Lowest level of a decomino with repulsive, free and hard walls

· · · A B
C D E F G
H I J · ·

In the union of these 10 unit squares, a particle has the energy ∫|∇ψ|² + ∮αψ², so that ∂ψ/∂n + αψ = 0 on the boundary. Here α = ∞ (hard, ψ = 0) along the left of CH and the bottom of HIJ; α = 0 (free, or Neumann) along the left of A and the right of BG; and α = 5 on every other wall. Bound the lowest eigenvalue λ, in the continuum. Which shared edges matter most to the lower bound?

Bounds are rounded outwards (lower ones down, upper ones up). Gaps and losses come from the printed bounds.

Along a straight run of squares, the energy per unit probability is at least the lowest level of an interval with the same length and end coefficients.

direction | runs | length | α at the ends | level ≥
along x | AB | 2 | 0, 0 | 0
along x | CDEFG | 5 | 0, ∞ | 0.098
along x | HIJ | 3 | 5, ∞ | 0.965
along y | AF, BG | 2 | 5, 5 | 1.726
along y | CH, DI, EJ | 2 | 5, ∞ | 2.048

No square's two runs are cheaper than A's, so slicing gives λ ≥ 1.726.

From above, try a piecewise bilinear ψ with these corner values:

 ·  ·  ·  3  4  5
 0  0  0  6 16 20
 0  1  3  2  4  5
 0  0  0  0  ·  ·

Summed over A to J, ∫|∇ψ|² = (600 + 1140 + 4 + 34 + 88 + 664 + 1140 + 4 + 34 + 40)/6 = 1874/3 and ∫ψ² = (2172 + 5124 + 4 + 52 + 304 + 2080 + 5124 + 4 + 52 + 76)/36 = 3748/9. The integral of ψ² is 227/3 where α = 5. So λ ≤ 9027/3748 ≤ 2.409.

Hersch's method gives each shared edge its own number p, and adds p∫ψ² over that edge to the energy on one side and −p∫ψ² on the other, which changes nothing in total. Each square then separates into intervals with these Robin coefficients at their ends (α at walls), and λ is at least the lowest square's level. The table gives each interval's two coefficients and its ground state, with rounded constants and coordinates measured within the square, and adds up the exact levels, each rounded down.

square | x ends: ground state | y ends: ground state | level ≥
A | (0, −0.19): cosh(0.450x) | (0.23, 5): sin(1.45(1−y) + 0.28) | −0.203 + 2.093 = 1.890
B | (0.19, 0): cos(0.423(1−x)) | (−0.01, 5): sin(1.31(1−y) + 0.26) | 0.178 + 1.709 = 1.887
C | (∞, −1.05): sinh(0.389x) | (0.21, 5): sin(1.44(1−y) + 0.28) | −0.152 + 2.062 = 1.910
D | (1.05, −0.51): sin(0.0618x + 0.059) | (0.1, 5): sin(1.38(1−y) + 0.27) | 0.003 + 1.890 = 1.893
E | (0.51, −1.11): cosh(1.19x + 0.46) | (1.26, 5): sin(1.83(1−y) + 0.35) | −1.428 + 3.330 = 1.902
F | (1.11, −0.16): cos(0.762x − 0.97) | (5, −0.23): sin(1.15y + 0.23) | 0.580 + 1.316 = 1.896
G | (0.16, 0): cos(0.390(1−x)) | (5, 0.01): sin(1.32y + 0.26) | 0.151 + 1.742 = 1.893
H | (∞, −1.04): sinh(0.348x) | (∞, −0.21): sin(1.42y) | −0.121 + 2.028 = 1.907
I | (1.04, −0.71): sinh(0.607x + 0.67) | (∞, −0.1): sin(1.50y) | −0.369 + 2.263 = 1.894
J | (0.71, 5): sin(1.66(1−x) + 0.32) | (∞, −1.26): sinh(0.907y) | 2.742 − 0.822 = 1.920

Hence λ ≥ 1.887, set by B. Subdividing tightens this. Each row below uses the optimal p on its grid for the lower bound, and Rayleigh–Ritz with piecewise biquadratic functions for the upper one. Graded parts grow as 1:3:5:… from both ends.

parts per side | numbers p | functions | lower | upper | gap/upper | time
1 | 12 | 46 | 1.893 | 1.996 | 5.2% | 8 ms
2 equal | 64 | 172 | 1.930 | 1.976 | 2.3% | 20 ms
4 graded | 288 | 664 | 1.954 | 1.968 | 0.71% | 40 ms
8 graded | 1216 | 2608 | 1.9621 | 1.9655 | 0.17% | 0.1 s
16 graded | 4992 | 10336 | 1.96437 | 1.96525 | 0.045% | 0.6 s

The undivided squares give 1.893 with optimal p. Here one edge at a time is held at p = 0, a plain Neumann cut, and the others are re-optimized.

edge | size of its best p | λ ≥ | loss
E–F | 1.12 | 1.726 | 0.167
E–J | 1.27 | 1.818 | 0.075
A–F | 0.23 | 1.849 | 0.044
A–B | 0.19 | 1.877 | 0.016
F–G | 0.17 | 1.879 | 0.014
I–J | 0.71 | 1.885 | 0.008
C–D | 1.06 | 1.887 | 0.006
D–E | 0.51 | 1.887 | 0.006
H–I | 1.04 | 1.890 | 0.003
D–I | 0.10 | 1.892 | 0.001
C–H | 0.21 | 1.892 | 0.001
B–G | 0.004 | 1.892 | 0.001

The largest p, 1.27 at E–J, isn't the most needed: its two squares hold 3.2% of the best trial state, and those of E–F hold 19%.